The best shape of cluster for the infinite-U Hubbard model on the star lattice at n = 5/6

Spin-½ electrons move on an infinite two-dimensional lattice with sites A, B, C, D, E and F in each cell, and the operators c are projected so that no site is doubly occupied. Each cell's bonds, with the far end's cell offset in brackets, are of two types:
  α (in triangles): A–B, A–C, B–C, D–E, D–F, E–F
  β (between triangles): A–D, E–B(1,0), F–C(0,1)
Each site has three bonds.

  H = −Σ_bonds t T_ij,

with T_ij = Σ_σ (c†_iσ c_jσ + h.c.) and n_i = n_i↑ + n_i↓. Here t = 1. There are n = 5/6 electrons per site, or 5 per cell, and e is the ground-state energy per site.

Which of these clusters of eight sites gives the highest lower bound on e? Sites are named by position, so B10 is site B of cell (1,0).
  (a) A01 D01 E01 A10 D10 F10 B11 C11
  (b) A01 C01 D01 E01 D10 F10 B11 C11
  (c) A01 B01 C01 D01 E01 F10 B11 C11
  (d) A01 C01 D01 E01 F01 F10 B11 C11
  (e) A00 B00 D00 E00 F00 B01 C01 B10
  (f) A00 B00 C00 D00 E00 A10 B10 C10
  (g) A00 B00 C00 D00 E00 F00 B01 C01
  (h) A01 D01 E01 F01 F10 A11 B11 C11
  (i) A00 B00 C00 D00 E00 F00 C01 B10

Bounds are rounded outwards (lower ones down, upper ones up). Gaps come from the printed numbers.

Averaging a ground state over the lattice's symmetries keeps its energy and gives equivalent terms equal means. All sites are equivalent. So if a cluster operator h has the same total coefficient, for each type of term, as one cell of H − μ Σ n_i, then 6e − 5μ = ⟨h⟩, which is at least the lowest level λ of h over all sectors of particle number and Sᶻ. Each bound has its own best μ, and a cluster's means refer to a mixture of the lowest states of h with the right density. A cell has six α bonds and three β bonds, so with the sites numbered as listed, equal weights are:
cluster | bonds | shape | weight of a bond (α, β) | of a site
(a) | α 23 56 78, β 12 37 45 68 | path | 2, 3/4 | 3/4
(b) | α 12 34 56 78, β 13 47 68 | path | 3/2, 1 | 3/4
(c) | α 12 13 23 45 78, β 14 57 68 | triangle, five dangling sites | 6/5, 1 | 3/4
(d) | α 12 34 35 45 78, β 13 47 68 | triangle, five dangling sites | 6/5, 1 | 3/4
(e) | α 12 34 35 45 67, β 13 48 57 | triangle, five dangling sites | 6/5, 1 | 3/4
(f) | α 12 13 23 45 67 68 78, β 14 57 | two triangles | 6/7, 3/2 | 3/4
(g) | α 12 13 23 45 46 56 78, β 14 68 | two triangles, two dangling sites | 6/7, 3/2 | 3/4
(h) | α 23 24 34 67 68 78, β 12 37 58 | two triangles, two dangling sites | 1, 1 | 3/4
(i) | α 12 13 23 45 46 56, β 14 58 67 | two triangles, two dangling sites | 1, 1 | 3/4

Upper bounds come from trial states. Uncorrelated sites, filled at random, have energy 0. A Fermi sea with one fixed spin direction on each site (a net spin of 0.42 per site) gives e ≤ −0.3333. Separate strips holding 17/18 of the bonds, in matrix-product states of bond dimension 120, give e ≤ −0.4316. A gap is the distance from a lower bound to −0.4316, relative to the energy 0.4316 gained over the uncorrelated sites.

Each bound is at its best μ. N lists the particle numbers in one optimal mixture, with uncertified probabilities.
cluster | equal weights | optimized weights | gap | N | seconds
(a) | −0.5562 | −0.4879 | 13% | 6 (0.33), 7 (0.67) | 0.9
(b) | −0.5031 | −0.4873 | 13% | 6 (0.33), 7 (0.67) | 0.6
(c) | −0.5367 | −0.4856 | 13% | 6 (0.33), 7 (0.67) | 1
(d) | −0.5441 | −0.4818 | 12% | 6 (0.33), 7 (0.67) | 0.7
(e) | −0.5510 | −0.4773 | 11% | 6 (0.33), 7 (0.67) | 0.8
(f) | −0.5137 | −0.4830 | 12% | 6 (0.33), 7 (0.67) | 0.6
(g) | −0.5318 | −0.4784 | 11% | 6 (0.33), 7 (0.67) | 0.6
(h) | −0.5304 | −0.4786 | 11% | 6 (0.33), 7 (0.67) | 0.7
(i) | −0.5312 | −0.4762 | 10% | 6 (0.33), 7 (0.67) | 0.8

Cluster (i) is best after optimization, while with equal weights (b) is best. Reweighting helps (e) most, by 0.0737.

The weights of (a), at μ = 2.66, round to
  h = −3.47(T_23 + T_56)/2 − 2.53 T_78 − 0.83(T_12 + T_45)/2 − 2.17(T_37 + T_68)/2 − 0.56(n_1 + n_4)/2 − 3.83(n_2 + n_5)/2 − 5.04(n_3 + n_6)/2 − 6.53(n_7 + n_8)/2.
With 0, 1, 2, … electrons the lowest levels are about 0.00, −6.19, −10.39, −14.09, −15.34, −15.96, −16.227, −16.227, −15.96. The proved minimum gives e ≥ [−16.2271 + 2.66 × 5]/6 ≥ −0.4879.

The weights of (e), at μ = 2.38, round to
  h = −1.94(T_12 + T_67)/2 − 2.41(T_34 + T_45)/2 − 1.65 T_35 − 2.41(T_13 + T_57)/2 − 0.59 T_48 − 3.39(n_1 + n_7)/2 − 1.4(n_2 + n_6)/2 − 6.81(n_3 + n_5)/2 − 2.44 n_4 − 0.24 n_8.
The levels are about 0.00, −6.18, −9.84, −12.16, −14.00, −14.58, −14.763, −14.764, −14.28. The proved minimum gives e ≥ [−14.7636 + 2.38 × 5]/6 ≥ −0.4773.

For (i), at μ = 2.36, h is the sum over rows of the coefficient times the average of the operators.
operators | equal share | mean at equal shares (uncertified) | optimized coefficient, rounded
T_ij on α bonds, total −6:
  T_12, T_13 | 1/3 | 0.35 | −2.11
  T_23 | 1/6 | 0.29 | 0
  T_45, T_46 | 1/3 | 0.48 | −2.97
  T_56 | 1/6 | 0.46 | −0.92
T_ij on β bonds, total −3:
  T_14 | 1/3 | 0.38 | −1.8
  T_58, T_67 | 2/3 | 0.20 | −1.2
n_i, total −14.16:
  n_1 | 1/8 | 0.77 | −3.27
  n_2, n_3 | 1/4 | 0.85 | −1.47
  n_4 | 1/8 | 0.74 | −4.02
  n_5, n_6 | 1/4 | 0.77 | −4.87
  n_7, n_8 | 1/4 | 0.96 | −0.53
The levels are about 0.00, −6.55, −10.48, −12.98, −13.90, −14.44, −14.656, −14.657, −14.16. The proved minimum gives e ≥ [−14.6572 + 2.36 × 5]/6 = −0.4762. Equal weights let ⟨n_7⟩ exceed ⟨n_4⟩ by 0.22, and the optimum brings both to about 0.83.

The gap 0.0446 of (i) splits among the terms of H by the difference of their uncertified means:
term | coefficient per site | mean in the bound | in the best trial state | part of the gap
T_ij on α bonds | −1 | 0.3216 | 0.3075 | 0.0141
T_ij on β bonds | −0.5 | 0.3092 | 0.2484 | 0.0304
These approximate parts add up to 0.0445.

Two shapes can share H, each adding its own λ. Pairing (i) with (a), (b), (c), (d), (e), (f), (g) or (h) gains nothing at this precision.

Result: −0.4762 ≤ e ≤ −0.4316, a gap of 10%. The lower bound comes from cluster (i), as worked above. The best mean-field energy found, −0.3333, is too high by 0.0983 to 0.1429.